Nine protons and ten neutrons in the 0h11/2 shell with a Gaussian force: bounds on the lowest I = 1/2, T = 1/2 level

Nine protons and ten neutrons occupy one j = 11/2 orbit, a finite basis of 24 states. In MeV,
H = −2 n₀ − 1.5 n₁ − 1.5 n₂ − 1.33 n₃ − 0.92 n₄ − 1.12 n₅ − 0.56 n₆ − 1.04 n₇ − 0.36 n₈ − 1.21 n₉ − 0.25 n₁₀ − 2.74 n₁₁,
where n_J counts the pairs of angular momentum J = 0, …, 11 (isospin 1 for even J, 0 for odd). The pair energies come, scaled and rounded, from an attraction ∝ exp(−r²/μ²) that acts only in even partial waves, with μ = 1.5 in units of the oscillator length. Bound E, the lowest of the seven levels with total spin I = 1/2 and isospin T = 1/2.

Bounds are rounded outwards (lower ones down, upper ones up), and the certificate's collected terms down. Gaps and percentages come from the printed numbers.

⟨H⟩ depends only on the mean n_J ≥ 0, so minimizing it under any conditions that every state obeys bounds E from below. There are 19·18/2 = 171 pairs, so E ≥ 171·(−2.74) = −468.54. Written as a sum over pairs, T² fixes Y = n₀ + n₂ + n₄ + n₆ + n₈ + n₁₀ at T(T + 1)/2 + 3·19·17/8 = 243/2. Likewise I² fixes X = 2 n₁ + 6 n₂ + 12 n₃ + 20 n₄ + 30 n₅ + 42 n₆ + 56 n₇ + 72 n₈ + 90 n₉ + 110 n₁₀ + 132 n₁₁ at I(I + 1) + 19·17·j(j + 1) = 3/4 + 46189/4 = 11548. These sum rules give −298.87, at n₀ ≈ 75.92, n₁₀ ≈ 45.58 and n₁₁ = 99/2.

The square of the rank-k multipole operator (k = 2, …, 11) can't be negative. Recoupled into pairs, it is G_k = 19 + 2 Σ R_k(J) n_J ≥ 0, with R_k(J) = −12(−1)^J{11/2 11/2 J; 11/2 11/2 k} (a 6j symbol). The isovector one (k ≥ 1) is G′_k = 57 + 2 (Σ_(J even) − 3 Σ_(J odd)) R_k(J) n_J ≥ 0. The five holes form pairs too. In a channel of w = 2J + 1 (singlet) or 3(2J + 1) (triplet) states, reordering the operators counts h_J = n_J + w(1 − 2·19/24) ≥ 0 of them, so n₀ ≥ 7/4, n₁ ≥ 7/4, n₂ ≥ 35/4, n₃ ≥ 49/12, n₄ ≥ 63/4, n₅ ≥ 77/12, n₆ ≥ 91/4, n₇ ≥ 35/4, n₈ ≥ 119/4, n₉ ≥ 133/12, n₁₀ ≥ 147/4 and n₁₁ ≥ 161/12. The SO(5) quasi-spin Casimir gives n₀ = [(19 − v)(11 − v)/4 + t(t + 1) − 3/4]/12 at seniority v and reduced isospin t. State counting allows (v, t) = (3, 1/2) and (5, 1/2), with n₀ = 8/3 and 7/4, so n₀ ≤ 8/3.

Of these 34 inequalities the minimum violates 21. Each step imposes the violated one that raises the bound most. Only the closest runners-up are named, and bounds come from the unrounded minima.
1. G₁₁ = 19 − (1352078 n₀ − 1144066 n₁ + 817190 n₂ − 490314 n₃ + 245157 n₄ − 100947 n₅ + 33649 n₆ − 8855 n₇ + 1771 n₈ − 253 n₉ + 23 n₁₀ − n₁₁)/676039 is −133 there. Imposing G₁₁ ≥ 0 gives E ≥ −215.36, at n₄ ≈ 43.43, n₆ ≈ 65.33, n₁₀ ≈ 12.74 and n₁₁ = 99/2. In its place, G′₃ (which was −242) would give −223.45, G′₁ (which was −297) would give −231.31 and G′₁₁ (which was −95) would give −242.25.
2. G′₂ = 57 + (10010 n₀ − 27510 n₁ + 7562 n₂ − 15990 n₃ + 2690 n₄ + 210 n₅ − 2590 n₆ + 13314 n₇ − 5110 n₈ + 12090 n₉ − 550 n₁₀ − 18150 n₁₁)/5005 is −134 there. Imposing G′₂ ≥ 0 gives E ≥ −187.07, at n₁ ≈ 5.40, n₄ ≈ 77.60, n₉ ≈ 15.84, n₁₀ ≈ 43.90 and n₁₁ ≈ 28.26. In its place, n₉ ≥ 133/12 would give −196.58, n₇ ≥ 35/4 would give −197.98 and G′₁ (which was −297) would give −201.53.
3. G′₄ = 57 + (6006 n₀ − 12978 n₁ + 1614 n₂ + 3174 n₃ − 2593 n₄ + 7035 n₅ − 525 n₆ − 4977 n₇ + 2373 n₈ − 999 n₉ − 2871 n₁₀ − 3267 n₁₁)/3003 is −111 there. Imposing G′₄ ≥ 0 gives E ≥ −171.39, at n₄ ≈ 49.74, n₆ ≈ 17.24, n₈ ≈ 43.60, n₉ ≈ 24.89, n₁₀ ≈ 10.92 and n₁₁ ≈ 24.61. In its place, G₁₀ (which was −61) would give −172.79.
4. G′₁ = 57 − (286 n₀ − 834 n₁ + 262 n₂ − 714 n₃ + 206 n₄ − 498 n₅ + 118 n₆ − 186 n₇ − 2 n₈ + 222 n₉ − 154 n₁₀ + 726 n₁₁)/143 is −180 there. Imposing G′₁ ≥ 0 gives E ≥ −163.45, at n₂ ≈ 1.65, n₄ ≈ 57.19, n₅ ≈ 25.14, n₈ ≈ 9.95, n₉ ≈ 2.15, n₁₀ ≈ 52.72 and n₁₁ ≈ 22.20. In its place, n₁₀ ≥ 147/4 would give −166.56.
5. Imposing n₇ ≥ 35/4 gives E ≥ −160.78, at n₂ ≈ 4.71, n₃ ≈ 1.73, n₄ ≈ 47.47, n₅ ≈ 17.48, n₇ = 35/4, n₈ ≈ 24.57, n₁₀ ≈ 44.75 and n₁₁ ≈ 21.55. In its place, G₁₀ (which was −19) would give −161.99.
6. G₁₀ = 19 + (58786 n₀ − 31654 n₁ − 3230 n₂ + 25194 n₃ − 28101 n₄ + 19551 n₅ − 9709 n₆ + 3535 n₇ − 931 n₈ + 169 n₉ − 19 n₁₀ + n₁₁)/29393 is −14 there. Imposing G₁₀ ≥ 0 gives E ≥ −159.78, at n₀ ≈ 5.48, n₃ ≈ 9.58, n₄ ≈ 43.53, n₅ ≈ 5.07, n₇ = 35/4, n₈ ≈ 30.94, n₉ ≈ 7.71, n₁₀ ≈ 41.55 and n₁₁ ≈ 18.40. In its place, n₉ ≥ 133/12 would give −159.88.
7. Imposing n₁ ≥ 7/4 gives E ≥ −159.62, at n₀ ≈ 6.29, n₁ = 7/4, n₃ ≈ 6.33, n₄ ≈ 41.29, n₅ ≈ 6.54, n₇ = 35/4, n₈ ≈ 33.89, n₉ ≈ 7.99, n₁₀ ≈ 40.03 and n₁₁ ≈ 18.14. In its place, G′₁₀ (which was −13) would give −159.64.
8. Imposing n₆ ≥ 91/4 gives E ≥ −159.49, at n₀ ≈ 4.28, n₁ = 7/4, n₂ ≈ 3.06, n₄ ≈ 30.53, n₅ ≈ 16.29, n₆ = 91/4, n₇ = 35/4, n₈ ≈ 16.11, n₉ ≈ 2.41, n₁₀ ≈ 44.77 and n₁₁ ≈ 20.30. In its place, G₇ (which was −41) would give −159.55.
9. Imposing n₈ ≥ 119/4 gives E ≥ −159.06, at n₁ ≈ 5.87, n₂ ≈ 21.55, n₃ ≈ 0.269, n₄ ≈ 8.64, n₅ ≈ 7.65, n₆ = 91/4, n₇ = 35/4, n₈ = 119/4, n₉ ≈ 9.85, n₁₀ ≈ 38.81 and n₁₁ ≈ 17.11. In its place, n₉ ≥ 133/12 would give −159.14.
10. Imposing n₄ ≥ 63/4 gives E ≥ −158.51, at n₀ ≈ 6.73, n₁ ≈ 5.99, n₂ ≈ 8.28, n₄ = 63/4, n₅ ≈ 7.60, n₆ = 91/4, n₇ = 35/4, n₈ = 119/4, n₉ ≈ 10.38, n₁₀ ≈ 38.24 and n₁₁ ≈ 16.78. In its place, G′₁₁ (which was −7.6) would give −158.52.
11. G₅ = 19 − (14586 n₀ + 8466 n₁ − 102 n₂ − 5950 n₃ − 5695 n₄ − 307 n₅ + 4953 n₆ + 4269 n₇ − 2445 n₈ − 5625 n₉ + 4851 n₁₀ − 1089 n₁₁)/7293 is −14.2 there. Imposing G₅ ≥ 0 gives E ≥ −157.55, at n₀ ≈ 4.50, n₁ = 7/4, n₂ ≈ 10.63, n₃ ≈ 9.18, n₄ = 63/4, n₆ = 91/4, n₇ ≈ 12.08, n₈ = 119/4, n₉ ≈ 9.72, n₁₀ ≈ 38.11 and n₁₁ ≈ 16.78. In its place, n₀ ≤ 8/3 would give −158.02.
12. Imposing n₅ ≥ 77/12 gives E ≥ −157.15, at n₀ ≈ 1.43, n₁ = 7/4, n₂ ≈ 13.89, n₃ ≈ 4.79, n₄ = 63/4, n₅ = 77/12, n₆ = 91/4, n₇ ≈ 12.51, n₈ = 119/4, n₉ ≈ 5.88, n₁₀ ≈ 37.94 and n₁₁ ≈ 18.15. In its place, n₀ ≤ 8/3 would give −157.31.
13. Imposing n₉ ≥ 133/12 gives E ≥ −155.97, at n₀ ≈ 3.38, n₁ ≈ 2.91, n₂ ≈ 11.82, n₃ ≈ 4.10, n₄ = 63/4, n₅ = 77/12, n₆ = 91/4, n₇ = 35/4, n₈ = 119/4, n₉ = 133/12, n₁₀ ≈ 38.05 and n₁₁ ≈ 16.24. In its place, G′₃ (which was −19) would give −157.10.
14. G₃ = 19 − (6006 n₀ + 4998 n₁ + 3198 n₂ + 1006 n₃ − 1058 n₄ − 2450 n₅ − 2730 n₆ − 1722 n₇ + 294 n₈ + 2358 n₉ + 2574 n₁₀ − 2178 n₁₁)/3003 is −2.53 there. Imposing G₃ ≥ 0 gives E ≥ −155.50, at n₀ ≈ 4.91, n₁ ≈ 2.36, n₂ ≈ 8.18, n₃ ≈ 4.70, n₄ ≈ 18.09, n₅ = 77/12, n₆ = 91/4, n₇ = 35/4, n₈ = 119/4, n₉ = 133/12, n₁₀ ≈ 37.82 and n₁₁ ≈ 16.20. In its place, n₀ ≤ 8/3 would give −155.87.
15. Imposing n₀ ≤ 8/3 gives E ≥ −155.20, at n₀ = 8/3, n₁ ≈ 2.01, n₂ ≈ 12.31, n₃ ≈ 5.07, n₄ = 63/4, n₅ = 77/12, n₆ ≈ 23.15, n₇ = 35/4, n₈ = 119/4, n₉ = 133/12, n₁₀ ≈ 37.87 and n₁₁ ≈ 16.17. In its place, G₉ (which was −2.2) would give −155.43.
Now all 34 hold, and G′₂, G′₄, G₁₀, n₁ ≥ 7/4, n₆ ≥ 91/4 and G₅ are no longer tight. For a certificate, subtract the conditions with rounded multipliers, collect terms, and give all 171 pairs the lowest coefficient:
H ≥ H − 0.031287 G₁₁ − 0.22305 G′₁ − 0.68869 h₇ − 0.12042 h₈ − 0.036739 h₄ − 0.18367 h₅ − 1.3344 h₉ − 0.25453 G₃ − 0.17036 (8/3 − n₀) − 1.6281 (Y − 243/2) − 0.0049078 (X − 11548)
≥ 262.04607 − 2.44001 n₀ − 2.44001 n₁ − 2.44001 n₂ − 2.44001 n₃ − 2.44001 n₄ − 2.44001 n₅ − 2.44001 n₆ − 2.44002 n₇ − 2.44001 n₈ − 2.43998 n₉ − 2.44000 n₁₀ − 2.44003 n₁₁
≥ 262.04607 − 171·2.44003 ≥ −155.20.
Leaving out one group at a time, the linear program falls to −158.68 without the hole pairs, to −156.66 without the G′_k, to −155.66 without the odd-rank G_k and to −155.43 without seniority, and can spare the even-rank G_k.

Trial states in this sector bound E from above. One of greatest G₂, with n_J ≈ 1.96, 2.06, 9.99, 4.48, 16.84, 7.15, 25.09, 9.20, 30.66, 11.29, 36.96, 15.31, gives E ≤ −150.98. The best I = 1/2, T = 1/2 vector in 783 determinants (0.9 s), with n_J ≈ 1.86, 1.98, 10.07, 4.55, 16.96, 6.95, 25.18, 9.38, 30.62, 11.23, 36.82, 15.40, gives E ≤ −151.11. The best vector's excess of 4.09 MeV over −155.20 comes from the certificate's terms (multiplier times value in the unrounded state), led by 0.25453·7.47 for G₃ (46%), 0.22305·4.75 for G′₁ (26%), 0.68869·0.633 for h₇ (11%), 1.3344·0.146 for h₉ (5%) and 0.17036·0.810 for (8/3 − n₀) (3%).

For O of the form a†a†a† (T1) or a†a†a (T2), the three-body terms of O†O + OO† ≥ 0 cancel, which leaves 61 matrix conditions on the n_J, of size ≤ 12. Step 15 violates 15, above all T2 at rank 17/2 and isospin 1/2. With all 61, a minimum (uncertified) has n_J ≈ 2.67, 2.36, 11.41, 4.80, 16.83, 6.46, 22.86, 8.75, 29.75, 11.08, 37.98, 16.06.
conditions | E ≥ | gap | time
sum rules | −298.87 | 4958% | <1 ms
linear program | −155.20 | 137% | 7 ms
+ T1 | −155.20 | 137% | 30 ms
+ T2 | −154.60 | 117% | 90 ms
Gaps to the upper bound are shares of the 2.98 MeV of binding below −148.13, the mean energy of all T = 1/2 states. So −154.60 ≤ E ≤ −151.11 MeV, with the lower bound from the T2 row, whose own certificate isn't printed.

For 19 nucleons and I = 1/2, each isospin has its own value of Y, and so its own two lower bounds and upper bound:
T | levels | linear program | + T1, T2 | E ≤
1/2 | 7 | −155.20 | −154.60 | −151.11
3/2 | 5 | −152.67 | −151.63 | −148.35
5/2 | 1 | −146.28 | −145.94 | −144.74
The best trial state has T = 1/2, but these figures don't exclude T = 3/2 as the lowest.